Weighted clusters for the spin-1/2 J–Q model on a 1/10-depleted square lattice, J = (1, 1, 1, 1), Q = 2

Spins 1/2 sit on an infinite square lattice with 1/10 of its sites removed. Its 2D cell has nine sites (A, B1 to B4, C1 to C4), and C3(−1,0) is C3 shifted by (−1,0) cells. Each cell's 16 bonds form four symmetry classes:
class 1, J₁ = 1: A–B1, A–B2, A–B3, A–B4 (making four-arm stars)
class 2, J₂ = 1: B1–C3(−1,0), B2–C2, B3–C4, B4–C1 (making dimers)
class 3, J₃ = 1: B1–C1, B2–C3(−1,0), B3–C2, B4–C4 (making dimers)
class 4, J₄ = 1: B1–C4(−1,0), B2–C1(0,1), B3–C3, B4–C2(0,−1) (making dimers)
H = Σ J Sᵢ·Sⱼ − Q Σ R counts each bond once, with Q = 2 and ħ = 1. Each cell has a term R on the rings B1–C3(−1,0)–B3(−1,0)–C4(−1,0) and B2–C1(0,1)–B4(0,1)–C2. On a ring 1–2–3–4, R = Π₁₂Π₃₄ + Π₁₄Π₂₃, with the singlet projector Πᵢⱼ = 1/4 − Sᵢ·Sⱼ. Bound the ground-state energy per site, e.

Bounds are rounded outwards (lower ones down, upper ones up). Gaps and percentages come from the printed numbers.

Let c₁, c₂, c₃, c₄ be the means of ⟨S·S⟩ over each class and r that of ⟨R⟩ over the rings. Then e = (4/9)c₁ + (4/9)c₂ + (4/9)c₃ + (4/9)c₄ − (4/9)r. One bond has S·S = −3/4, 1/4 at total spin 0, 1, with levels −0.75, 0.25. R lies between 0 and 3/2. Term by term, e ≥ −(16/9) × 0.75 − (2/9) × 3 = −2.0000.

Any state bounds e from above. These repeat a unit along the given cell vectors, perhaps with commuting or disjoint gates on top, so that interval arithmetic can evaluate them on the infinite lattice.
optimized unit | repeated by | e ≤
nine unentangled spins | (1,0) (0,1) | −0.6666
one 14-site and one 13-site cluster | (1,1) (1,−2) | −1.1381
one 14-site and one 13-site cluster joined by six 4-site gates | (1,0) (0,3) | −1.1482

For Anderson's cluster bound, spread one cell's total couplings, 4 for c₁, 4 for c₂, 4 for c₃, 4 for c₄ and −4 for r, over the matching terms in a cluster, to make an operator W. Averaged over its symmetry copies, ⟨W⟩ = 9e in the ground state, so e ≥ λ/9 for its lowest eigenvalue λ. The weights can be tuned, and other terms added with weights that cancel over equivalent places, since neither changes that average. These are four of 34 clusters tried with tuned weights, each the best trade-off of bound and simplicity in its size range, except IV, picked as a weaker contrast:
I, a square with four of its six neighbours: B1, C3(−1,0), B3(−1,0), C4(−1,0), A, A(−1,0), C1, C2(−1,0)
II, a square with its six neighbours: B1, C3(−1,0), B3(−1,0), C4(−1,0), A, A(−1,0), B2, B4(−1,0), C1, C2(−1,0)
III, a square with its seven neighbours and two further sites: A, B1, C1, B4, B2(0,−1), C2(0,−1), B2, C3(−1,0), B3, C4, C4(−1,0), B3(−1,0), A(0,−1)
IV, a class-2 bond with its five neighbours and six further sites: B1, C3(−1,0), A, B2, B3(−1,0), C4(−1,0), C1, B4, A(−1,0), B4(−1,0), B3, C2, C1(0,1)

The table has certified lower bounds on e, with the number of free weights in brackets. The gap is from a row's best bound to the best trial state's energy, relative to 1.0926, that state's depth below the infinite-temperature energy −1/18.
cluster | sites | bonds by class | equal weights | tuned weights | added pair terms | added four-site terms | gap | seconds
I | 8 | 2+2+2+2 | −1.1816 | none free | −1.1720 (1) | none free | 2.2% | 0.1
II | 10 | 4+2+4+2 | −1.3011 | −1.1774 (2) | −1.1704 (3) | none free | 2.0% | 0.3
III | 13 | 5+5+3+4 | −1.2558 | −1.1698 (14) | −1.1625 (40) | not run | 1.3% | 7
IV | 13 | 6+4+4+3 | −1.3231 | −1.1742 (13) | −1.1632 (37) | not run | 1.4% | 10
On III, tuned weights close 80% of the gap from −1.2558 and added pair terms 6.8%.

Number the sites of II from 1 to 10. Each row's terms share its weight evenly.
for | terms | equal weight | mean in a ground state of that W | tuned weight
c₁ | 1–5, 3–6 | 2 | −0.082 | 4.3
c₁ | 5–7, 6–8 | 2 | −0.736 | −0.3
c₂ | 1–2, 3–4 | 4 | −0.498 | 4
c₃ | 1–9, 3–10 | 2 | −0.063 | 3.1
c₃ | 2–7, 4–8 | 2 | −0.083 | 0.9
c₄ | 1–4, 2–3 | 4 | −0.487 | 4
r | 1–2–3–4 | −4 | 1.461 | −4
Equal weights let c₁ be −0.736 on 5–7 but −0.082 on the equivalent 1–5. Tuning gives these two terms the weights −0.15 and 2.2, and both means become −0.174 in a mixture of the tuned W's lowest states. For total Sᶻ = 0, 1, 2, 3, 4, W's lowest levels are −10.5959, −10.5959, −10.5698, −10.5520, −1.4713, and no other sector goes below the least of them. With these rounded weights, interval Cholesky factorization proves W ≥ −10.5960, so e ≥ −1.1774.

That optimum still tells apart operators that the lattice makes equivalent. Added terms equalize the set below.
added terms | mean beforehand | weight
S·S on 2–5, 4–6 | 0.120 | −0.6
S·S on 5–9, 6–10 | 0.239 | 0.6
The seven earlier weights are now 4.1, −0.1, 4, 3.2, 0.8, 4, −4. With this rounding, W ≥ −10.5376, so e ≥ −1.1709, a gain of 0.0065. The table's −1.1704 comes from a separate certificate, with the weights tuned to seven decimals.

The best lower bound is the table's entry for III with added pair terms, whose certificate isn't printed. So −1.1625 ≤ e ≤ −1.1482, which is 0.4816 to 0.4959 below the unentangled state's −0.6666. Diagonalizing 18 sites with periods (1,1) (1,−1) gives an uncertified −1.1568.
uncertified mean | optimum of cluster III | best trial state | difference × coefficient in e
c₁ | −0.1582 | −0.1381 | 0.0089
c₂ | −0.4748 | −0.4871 | −0.0055
c₃ | −0.1081 | −0.0519 | 0.0250
c₄ | −0.4829 | −0.4824 | 0.0002
r | 1.3917 | 1.4241 | −0.0144
The last column adds up to 0.0142, which differs from cluster III's gap of 0.0143 owing to rounding.

Retuning cluster III, without added terms, at other values of Q gives these bounds, beside some of its uncertified means:
Q | e ≥ | r
0.5 | −0.7545 | 1.04
1 | −0.8794 | 1.20
1.5 | −1.0197 | 1.31
2.5 | −1.3256 | 1.42
3 | −1.4846 | 1.44
4 | −1.8081 | 1.47
Used as a trial state at another Q, the original ground state has energy e + (−(2/9)r)(Q − 2), which can't be below that row's bound. Since e ≤ −1.1482, Q = 4 gives r ≤ (−1.8081 + 1.1482)/(−4/9) ≤ 1.485 and Q = 1 gives r ≥ (−0.8794 + 1.1482)/(2/9) ≥ 1.209.